Bounds on Be₄¹⁴⁺ (square, R = 0.8 bohr) carried over from other molecules

Two electrons move in the continuum around fixed nuclei: Be(1), Be(2), Be(3) and Be(4) go round a square of side R, where R = 0.8. In atomic units Ĥ = h₁ + h₂ + 1/r₁₂, with h = −∇²/2 − 4/r_Be(1) − 4/r_Be(2) − 4/r_Be(3) − 4/r_Be(4). Energies omit the nuclear repulsion, 4·16/0.8 + 2·16/1.1314 ≈ 108.284. The point group is D4h, with Be(1) at (0.57, 0, 0), Be(2) at (0, 0.57, 0), Be(3) at (−0.57, 0, 0) and Be(4) at (0, −0.57, 0). How well do certified results for other charges and sizes bound the energy E of its lowest singlet and triplet, with no new integral?

Bounds are rounded outwards (lower ones down, upper ones up), with L/κ and its weighted sum rounded down and the cost of missing charge up. Percentages come from the printed numbers.

Let another molecule have the certified lower bound L, and fit on some of these centres when enlarged κ times. Scaling gives κT − ΣZ/r + 1/r₁₂ ≥ L/κ with its charges Z, where T is the kinetic energy. Averaging over equivalent placings shares those charges out. From a library of solved molecules of comparable charge and size, a linear program picks some, with weights w that use no more repulsion than Ĥ has (Σw ≤ 1), and leave a share t = 1 − Σwκ ≥ 0 of T. If charges totalling z are missing once w is rounded down, they and tT are bounded like a hydrogenic atom, which costs z²/t for singlets and 5z²/(8t) for triplets. Then E is at least Σ wL/κ less that cost. Each row names a molecule, its charges and the centres that it is put on, and κ is the first two centres' distance here over that in the molecule (rounded up if irrational). The linear program is run with molecules of up to two, three and then four centres, and a run is left out if it closes under a tenth of the remaining gap to the direct upper bound below.

singlets of diatomics | L | κ | Z at Be(1) | L/κ | w
Ne₂¹⁸⁺ (10, 10) on Be(1), Be(3) | −123.882 | 1.131371/0.8 ≈ 1.41422 | 5 | −87.598 | 0.264
C₂¹⁰⁺ (6, 6) on Be(1), Be(3) | −43.354 | 1.131371/1.5 ≈ 0.75425 | 3 | −57.480 | 0.264
O₂¹⁴⁺ (8, 8) on Be(1), Be(3) | −76.025 | 1.131371/1.25 ≈ 0.9051 | 4 | −83.997 | 0.47
weighted sum |  | 0.99787308 | 3.992 | −77.7792 | 0.998

With z = 4·0.008 and t = 0.00212692, E ≥ −77.7792 − 0.4815 = −78.2607.

singlets of up to three centres | L | κ | Z at Be(1) | L/κ | w
B₃¹³⁺ (5, 5, 5) on Be(1), Be(2), Be(3) | −43.979 | 0.8/1 = 0.8 | 3.75 | −54.974 | 2/3
C₃¹⁶⁺ (6, 6, 6) on Be(1), Be(2), Be(3) | −86.689 | 0.8/0.5 = 1.6 | 4.5 | −54.181 | 0.25
C₃¹⁶⁺ (6, 6, 6) on Be(1), Be(2), Be(3) | −58.125 | 0.8/1 = 0.8 | 4.5 | −72.657 | 1/12
weighted sum |  | 1 | 4 | −56.2494 | 1

No charge is missing, so E ≥ −56.2494. From above, the library's best singlet trial function for this shape, that of Li₄¹⁰⁺ (3, 3, 3, 3) on Be(1), Be(2), Be(3), Be(4), with κ = 1, has T ≤ 8.826, 1/r₁₂ ≤ 1.520 and Σ1/r ≥ 3.547 at Be(1)/Be(2)/Be(3)/Be(4), so E ≤ 8.826 + (1.520 − 16·3.547) ≤ −46.406.

triplets of diatomics | L | κ | Z at Be(1) | L/κ | w
Ne₂¹⁸⁺ (10, 10) on Be(1), Be(3) | −123.845 | 1.131371/0.8 ≈ 1.41422 | 5 | −87.572 | 0.335
O₂¹⁴⁺ (8, 8) on Be(1), Be(3) | −76.024 | 1.131371/1.25 ≈ 0.9051 | 4 | −83.996 | 0.58
weighted sum |  | 0.9987217 | 3.995 | −78.0543 | 0.915

With z = 4·0.005 and t = 0.0012783, E ≥ −78.0543 − 0.1956 = −78.2499.

triplets of up to three centres | L | κ | Z at Be(1) | L/κ | w
B₃¹³⁺ (5, 5, 5) on Be(1), Be(2), Be(3) | −43.022 | 0.8/1 = 0.8 | 3.75 | −53.778 | 2/3
C₃¹⁶⁺ (6, 6, 6) on Be(1), Be(2), Be(3) | −79.939 | 0.8/0.5 = 1.6 | 4.5 | −49.962 | 0.25
C₃¹⁶⁺ (6, 6, 6) on Be(1), Be(2), Be(3) | −57.552 | 0.8/1 = 0.8 | 4.5 | −71.940 | 1/12
weighted sum |  | 1 | 4 | −54.3375 | 1

No charge is missing, so E ≥ −54.3375. From above, the library's best triplet trial function for this shape, that of Li₄¹⁰⁺ (3, 3, 3, 3) on Be(1), Be(2), Be(3), Be(4), with κ = 1, has T ≤ 11.828, 1/r₁₂ ≤ 1.081 and Σ1/r ≥ 3.520 at Be(1)/Be(2)/Be(3)/Be(4), so E ≤ 11.828 + (1.081 − 16·3.520) ≤ −43.411.

Solving this system directly shows the losses. In brackets is each bound's distance from the direct upper bound, relative to the ionization energy (the ion's ground energy, from a separate trial function, less this level's upper bound: −24.313 + 46.953 = 22.640 for ¹A₁g, −24.313 + 44.141 = 19.828 for ³Eu):

spin | direct enclosure | direct, without electron repulsion | carried lower bounds | carried upper bound
singlet | [−46.9538616, −46.9537775] | −48.630 (7.4%) | −78.2607 (138%), −56.2494 (41%) | −46.406 (2.4%)
triplet | [−44.142431, −44.141974] | −45.302 (5.9%) | −78.2499 (172%), −54.3375 (51%) | −43.411 (3.7%)